Is there a gap in a qubit chain with the move 110 ↔ 111?

Each site of an infinite chain has the states |0⟩, |1⟩, and H = Σhᵢ, where hᵢ acts on 3 consecutive sites as 2P₁ + P₂, with orthogonal projectors on
P₁: 2|110⟩ − |111⟩
P₂: the span of |010⟩, |011⟩, |101⟩
Bound Δ, the infimum of the positive spectrum over all finite defects and domain walls between zero-energy states.

All bounds are rounded outwards (lower ones down, upper ones up). The percentage width comes from the printed bounds, as does the percentage after “at least”, which is rounded down.

Up to period 3, the repeating pattern on which no term acts is 0.

Upper bounds. H maps a finite defect in such patterns only to other shapes and positions of it, and any positive level among these is at least Δ. A search of hundreds of defects for low levels gave this example:
- …000 1 000… cannot move. On it H = 1.

On 4 sites, h₁+h₂ splits the strings on which it acts into connected classes:
0010 (and 2 more with this spectrum): 1
0101 (and 2 more with this spectrum): 2
0110 0111: [[13,−4], [−4,7]]/5, eigenvalues 1, 3
1100 1101 1110 1111: [[8,0,−4,0], [0,13,0,−4], [−4,0,10,−4], [0,−4,−4,4]]/5, characteristic polynomial 125x⁴ − 875x³ + 1950x² − 1400x + 128, eigenvalues 0.106, 1.19, 2.61, 3.09

On 5 sites, h₁+h₂+h₃ has these classes:
00010 (and 6 more with this spectrum): 1
00101 (and 1 more with this spectrum): 2
00110 00111: [[13,−4], [−4,7]]/5, eigenvalues 1, 3
01010 (and 2 more with this spectrum): 3
01100 01101 01110 01111: [[13,0,−4,0], [0,18,0,−4], [−4,0,15,−4], [0,−4,−4,9]]/5, characteristic polynomial 125x⁴ − 1375x³ + 5325x² − 8425x + 4478, eigenvalues 1.11, 2.19, 3.61, 4.09
10110 10111: [[18,−4], [−4,12]]/5, eigenvalues 2, 4
11000 11001 11010 11011 11100 11101 11110 11111: [[8,0,0,0,−4,0,0,0], [0,8,0,0,0,−4,0,0], [0,0,18,0,0,0,−4,0], [0,0,0,18,0,0,0,−4], [−4,0,0,0,10,0,−4,0], [0,−4,0,0,0,15,0,−4], [0,0,−4,0,−4,0,12,−4], [0,0,0,−4,0,−4,−4,6]]/5, eigenvalues 0.272, 0.880, 1.33, 2.01, …

A short certificate, checked exactly, is M = 0.6{h₂,h₃} + 0.4{h₃,h₄} − 0.05{h₁,h₃} + 1.05{h₂,h₄} + {h₁,h₄} + ΣᵢΣ_P aᵢ(P) g(P) Pᵢ ≥ 0, where h = Σg(P) P:
projector | g | a₁, a₂, a₃, a₄ | g − Σa
P₁ | 2 | 0.55, 0.6, 0.65, −0.25 | 0.45
P₂ | 1 | 0.01, 0.01, 0.1, 0.43 | 0.45
The anticommutators have total weight 1 at each distance up to 3, as in H², and farther terms commute and have products ≥ 0. So the translates of M add up to at most H² − 0.45H, and Δ ≥ 0.45.

Lower bounds. Let εₘ be the least nonzero level of m consecutive terms with open ends. Terms more than 2 apart commute, so their products are ≥ 0, and ‖h‖ ≤ 2. Squaring the block and adding its translates, as Knabe did, then gives Δ ≥ (mεₘ − 2² × 2)/(m − 2), which no length below makes positive. More flexibly, a semidefinite program makes Σᵢⱼhᵢhⱼ/(m − |i − j|) − γΣhᵢ/m + Y⊗1 − 1⊗Y ≥ 0 on the block, where Y acts on the excited states of m − 1 terms, within each class of strings that they connect. Over all translates Y cancels and only distant products are missing, so H² ≥ γH and Δ ≥ γ.
m | largest matrix | εₘ ≥ | in the class of | unknowns in Y | γ | seconds
3 | 8 | 0.2724 | 11000 | 19 | 0.737 | 0.04
4 | 16 | 0.4433 | 110000 | 64 | 0.999999 | 0.08
5 | 32 | 0.5961 | 1100000 | – | not run | 0.03
6 | 64 | 0.6716 | 11000000 | – | not run | 0.04
7 | 128 | 0.6802 | 110000000 | – | not run | 0.08
8 | 256 | 0.6808 | 1100000000 | – | not run | 0.2

What mattered at m = 4. Each version of that inequality is limited by a worst block state (uncertified), whose products at distance 0, 1, … add up to about the best γ, in units of its energy. With Y = 0 it has 19, 32, 23, 26% of its energy on successive terms, whereas Y forces equal shares.
version | % of its energy in the leading parts of h | products by distance | γ
Y = 0 | P₂: 54, P₁: 46 | 1.455, −0.441, −1.385, 0.137 | none
no products beyond distance 2 | P₂: 61, P₁: 39 | 1.393, 0.003, −0.593 | 0.801
full | P₂: 100 | 1.000, ≈0, ≈0, ≈0 | 0.999999

So 0.999999 ≤ Δ ≤ 1, a width of under 0.001% of the upper bound. The level ε₈ ≤ 0.6809, with 17, 37, 30, 12, 3, 1, <1, ≈0% of its energy on successive terms, lies at least 31% below Δ: the ends put it inside the bulk gap.